Half molecule, half atom: a lower bound for masses 1, 1/2 and 1 and charges −1, −1 and 2

In the 3D continuum (ħ = 1), three particles with masses 1, 1/2 and 1 and charges −1, −1 and 2 have
H = p₁²/2 + p₂² + p₃²/2 + 1/r₁₂ − 2/r₁₃ − 2/r₂₃.
E is the bottom of the spectrum at zero total momentum, with no exchange symmetry imposed.

Final and intermediate bounds are rounded outwards (lower ones down, upper ones up), with their coefficients and those of P rounded in the safe direction. Gaps come from the printed bounds.

1. The split. H is the sum of a molecule with 1 and 2 fixed and an atom with 3 fixed, so E is at least the sum of their lowest energies:
H′ = p₃²/2 + 0.96(1/r₁₂ − 1/r₁₃ − 1/r₂₃),
H″ = p₁²/2 + p₂² + 1/(25r₁₂) − 1.04/r₁₃ − 1.04/r₂₃.
By scaling, H′ is at least 0.96² times the least value of ε + 1/R, where ε is the lowest level of h = −∇²/2 − 1/r₁ − 1/r₂ with centres R apart.

2. The molecule at a few distances. Put ξ = (r₁ + r₂)/R, η = (r₂ − r₁)/R, x = η² and ψ = (ξ + c)^σ·e^(−pξ)P(x), with σ = 2R/(2p) − 1. Then hψ/ψ + 2p²/R² = (GP/P − f)/(2r₁r₂), where y = 1/(ξ + c),
f = σ[2pc + σ + 1 − 2(p(c² − 1) + cσ)y + (σ − 1)(c² − 1)y²] and GP = (1 − x)(p²P − 2P′ − 4xP″) + 4xP′.
By Barta's inequality, P > 0 and GP ≥ P·max f prove that h is at least −2p²/R². P comes from the power series, and a polynomial is nonnegative on [0, 1] if its coefficients' running sums are.
R = 1.2, p = 0.997: σ = 2.4/1.994 − 1 ≈ 0.20361, and c = 0.92 gives f ≤ 0.6186 − 0.0139y + 0.0250y² ≤ 0.6186 for 0 < y ≤ 1/1.92. P = 1 + 0.187x has GP − 0.6186P = 0.001409 + 0.198192483x − 0.185879683x² ≥ 0. So R²ε ≥ −1.988018.
R = 1.6, p = 1.25: σ = 3.2/2.5 − 1 = 0.28, and c = 0.9 gives f ≤ 0.989 − 0.008y + 0.039y² ≤ 0.996 for 0 < y ≤ 1/1.9. P = 1 + 0.283x + 0.024x² has GP − 0.996P = 0.0005 + 0.0078195x + 0.0514085x² − 0.0375x³ ≥ 0. So R²ε ≥ −3.125.
R = 2.9, p = 1.99: σ = 5.8/3.98 − 1 ≈ 0.45729, and c = 0.9 gives f ≤ 2.305 − 0.030y + 0.048y² ≤ 2.305 for 0 < y ≤ 1/1.9. P = 1 + 0.82x + 0.19x² has GP − 2.305P = 0.0151 + 0.037082x + 0.867187x² − 0.752419x³ ≥ 0. So R²ε ≥ −7.9202.
R = 4.9, p = 2.98: σ = 9.8/5.96 − 1 ≈ 0.64430, and c = 0.9 gives f ≤ 4.516 − 0.017y + 0.044y² ≤ 4.520 for 0 < y ≤ 1/1.9. P = 1 + 2.18x + 1.14x² + 0.28x³ has GP − 4.520P = 0.0004 + 0.025272x + 0.011584x² + 2.857256x³ − 2.486512x⁴ ≥ 0. So R²ε ≥ −17.7608.
R = 7.7, p = 4.36: σ = 15.4/8.72 − 1 ≈ 0.76606, and c = 0.9 gives f ≤ 7.365 + 0.213y + 0.035y² ≤ 7.487 for 0 < y ≤ 1/1.9. P = 1 + 5.76x + 6.82x² + 3.51x³ + 1.04x⁴ has GP − 7.487P = 0.0026 + 0.080576x + 0.188836x² − 0.021146x³ + 20.139808x⁴ − 19.769984x⁵ ≥ 0. So R²ε ≥ −38.0192.

3. Between them. R²ε is concave, since in units of R the operator R²h is linear in R. So it lies above its chords, and for U = ε + 1/R:
R ≤ 0.73: the united atom gives R²ε ≥ −2R², and U ≥ −0.631.
0.73 to 1.2: R²ε ≥ 0.367 − 1.963R, so U ≥ 0.367/R² − 0.963/R ≥ −0.632, with the minimum at R ≈ 0.762.
1.2 to 1.6: R²ε ≥ 1.423 − 2.843R, so U ≥ 1.423/R² − 1.843/R ≥ −0.597, with the minimum at R ≈ 1.54.
1.6 to 2.9: R²ε ≥ 2.777 − 3.689R, so U ≥ 2.777/R² − 2.689/R ≥ −0.651, with the minimum at R ≈ 2.07.
2.9 to 4.9: R²ε ≥ 6.350 − 4.921R, so U ≥ 6.350/R² − 3.921/R ≥ −0.606, with the minimum at R ≈ 3.24.
4.9 to 7.7: R²ε ≥ 17.695 − 7.236R, so U ≥ 17.695/R² − 6.236/R ≥ −0.550, with the minimum at R ≈ 5.68.
R ≥ 7.7: ε rises with R (Lieb and Simon), so U ≥ −38.0192/7.7² ≥ −0.642.
So H′ ≥ −0.96²·0.651 ≥ −0.600.

4. The atom. Without 1/(25r₁₂) the ground state is exp(−1.04r₁₃ − 0.52r₂₃), at −0.5408 − 0.2704 = −0.8112, and the next level is 0.2028 higher. The bare ground state has ⟨r₁₂⟩ = 3/2.08 + 3/1.04 − (3·1.04² + 7·1.04·0.52 + 3·0.52²)/(2·1.56³) ≤ 3.295, so by Cauchy–Schwarz 1/(25r₁₂) is at least 0.04/3.295 times its projector. That lifts this one state and leaves the next level where it is.
H″ ≥ −0.8112 + min(0.04/3.295, 0.2028) ≥ −0.800. Together, E ≥ −0.600 − 0.800 = −1.4.

5. Bazley's bound on the whole of H. With p₃² dropped, the bare state exp(−2r₁₃ − r₂₃) has ⟨r₁₂⟩ = 185/108, and the same projection gives E ≥ −3 + min(1/(185/108), 3/4) = −447/185 ≥ −2.417.

6. A trial state. Any state's mean energy bounds E from above. Put r₁₂ = x + y, r₁₃ = x + z, r₂₃ = y + z, with volume r₁₂r₁₃r₂₃ dx dy dz. For the weight exp(−αx − βy − γz), let Π = αβγ. In units of 1/Π³, the overlap (the integral of 1) is 2(α + β + γ)(αβ + αγ + βγ) − 4Π, and the integral of 1/r₁₂ is 2α²β² + (α + β + γ)Π. By parts, ψ = e^(−F) has ⟨p²⟩ = ⟨∇²F⟩/2. Take ψ = exp(−r₁₂/2 − 11r₁₃/2 − 5r₂₃/2).
ψ² has (α, β, γ) = (12, 6, 16), Π = 1152 and overlap 2·34·360 − 4·1152 = 19872. 1/r₁₂ gives 2·72² + 39168 = 49536, 1/r₁₃ gives 2·192² + 39168 = 112896 and 1/r₂₃ gives 2·96² + 39168 = 57600.
Then p₁² gives (1/2)·49536 + (11/2)·112896 = 645696, p₂² gives (1/2)·49536 + (5/2)·57600 = 168768 and p₃² gives (11/2)·112896 + (5/2)·57600 = 764928. The kinetic energy is (1/2)·645696 + 168768 + (1/2)·764928 = 874080 and the net attraction is −49536 + 2·112896 + 2·57600 = 291456.
Multiplying the exponents by λ gives ⟨H⟩ ≤ 43.986λ² − 14.666λ. At λ ≈ 0.1667, E ≤ −14.666²/(4·43.986) ≤ −1.222.

Result: −1.4 ≤ E ≤ −1.222. Relative to the trial state's total binding, 1.222, the gaps are 14.6% (molecule plus atom) and 97.8% (Bazley). A large basis gives −1.246 (uncertified), 0.154 above the lower bound and 0.024 below the upper.

Second case. Three particles with masses 1, 1/2 and 1 and charges −1, −1 and 4 have
H = p₁²/2 + p₂² + p₃²/2 + 1/r₁₂ − 4/r₁₃ − 4/r₂₃.

1. The split.
H′ = p₃²/2 + 1.6(0.6/r₁₂ − 1/r₁₃ − 1/r₂₃),
H″ = p₁²/2 + p₂² + 1/(25r₁₂) − 2.4/r₁₃ − 2.4/r₂₃.
By scaling, H′ is at least 1.6² times the least value of ε + 0.6/R, where ε is the lowest level of h = −∇²/2 − 1/r₁ − 1/r₂ with centres R apart.

2. The molecule at a few distances.
R = 0.96, p = 0.827: σ = 1.92/1.654 − 1 ≈ 0.16082, and c = 0.926 gives f ≤ 0.4331 − 0.0099y + 0.0193y² ≤ 0.4332 for 0 < y ≤ 1/1.926. P = 1 + 0.125x has GP − 0.4332P = 0.000729 + 0.097412125x − 0.085491125x² ≥ 0. So R²ε ≥ −1.367858.
R = 1.9, p = 1.43: σ = 3.8/2.86 − 1 ≈ 0.32867, and c = 0.9 gives f ≤ 1.283 − 0.015y + 0.042y² ≤ 1.287 for 0 < y ≤ 1/1.9. P = 1 + 0.378x + 0.042x² has GP − 1.287P = 0.0019 + 0.0055862x + 0.0988596x² − 0.0858858x³ ≥ 0. So R²ε ≥ −4.0898.
R = 3.2, p = 2.14: σ = 6.4/4.28 − 1 ≈ 0.49533, and c = 0.9 gives f ≤ 2.649 − 0.038y + 0.048y² ≤ 2.649 for 0 < y ≤ 1/1.9. P = 1 + 0.965x + 0.256x² has GP − 2.649P = 0.0006 + 0.001429x + 1.1949196x² − 1.1723776x³ ≥ 0. So R²ε ≥ −9.1592.

3. Between them. R²ε is concave, since in units of R the operator R²h is linear in R. So it lies above its chords, and for U = ε + 0.6/R:
R ≤ 0.55: the united atom gives R²ε ≥ −2R², and U ≥ −0.910.
0.55 to 0.96: R²ε ≥ 0.418 − 1.861R, so U ≥ 0.418/R² − 1.261/R ≥ −0.952, with the minimum at R ≈ 0.663.
0.96 to 1.9: R²ε ≥ 1.412 − 2.896R, so U ≥ 1.412/R² − 2.296/R ≥ −0.934, with the minimum at R ≈ 1.23.
1.9 to 3.2: R²ε ≥ 3.320 − 3.900R, so U ≥ 3.320/R² − 3.3/R ≥ −0.821, with the minimum at R ≈ 2.01.
R ≥ 3.2: ε rises with R (Lieb and Simon), so U ≥ −9.1592/3.2² ≥ −0.895.
So H′ ≥ −1.6²·0.952 ≥ −2.438.

4. The atom. Without 1/(25r₁₂) the ground state is exp(−2.4r₁₃ − 1.2r₂₃), at −2.88 − 1.44 = −4.32, and the next level is 1.08 higher. The bare ground state has ⟨r₁₂⟩ = 3/4.8 + 3/2.4 − (3·2.4² + 7·2.4·1.2 + 3·1.2²)/(2·3.6³) = 925/648, so by Cauchy–Schwarz 1/(25r₁₂) is at least 0.04/(925/648) times its projector.
H″ ≥ −4.32 + min(0.04/(925/648), 1.08) ≥ −4.292. Together, E ≥ −2.438 − 4.292 = −6.73.

5. Bazley's bound on the whole of H. With p₃² dropped, the bare state exp(−4r₁₃ − 2r₂₃) has ⟨r₁₂⟩ = 185/216, and the same projection gives E ≥ −12 + min(1/(185/216), 3) = −2004/185 ≥ −10.833.

6. A trial state. Take ψ = exp(−r₁₂/2 − 3r₁₃ − 3r₂₃/2).
ψ² has (α, β, γ) = (7, 4, 9), Π = 252 and overlap 2·20·127 − 4·252 = 4072. 1/r₁₂ gives 2·28² + 5040 = 6608, 1/r₁₃ gives 2·63² + 5040 = 12978 and 1/r₂₃ gives 2·36² + 5040 = 7632.
Then p₁² gives (1/2)·6608 + 3·12978 = 42238, p₂² gives (1/2)·6608 + (3/2)·7632 = 14752 and p₃² gives 3·12978 + (3/2)·7632 = 50382. The kinetic energy is (1/2)·42238 + 14752 + (1/2)·50382 = 61062 and the net attraction is −6608 + 4·12978 + 4·7632 = 75832.
Multiplying the exponents by λ gives ⟨H⟩ ≤ 14.996λ² − 18.622λ. At λ ≈ 0.6209, E ≤ −18.622²/(4·14.996) ≤ −5.781.

Result: −6.73 ≤ E ≤ −5.781. Relative to the trial state's total binding, 5.781, the gaps are 16.4% (molecule plus atom) and 87.4% (Bazley). A large basis gives −5.850 (uncertified).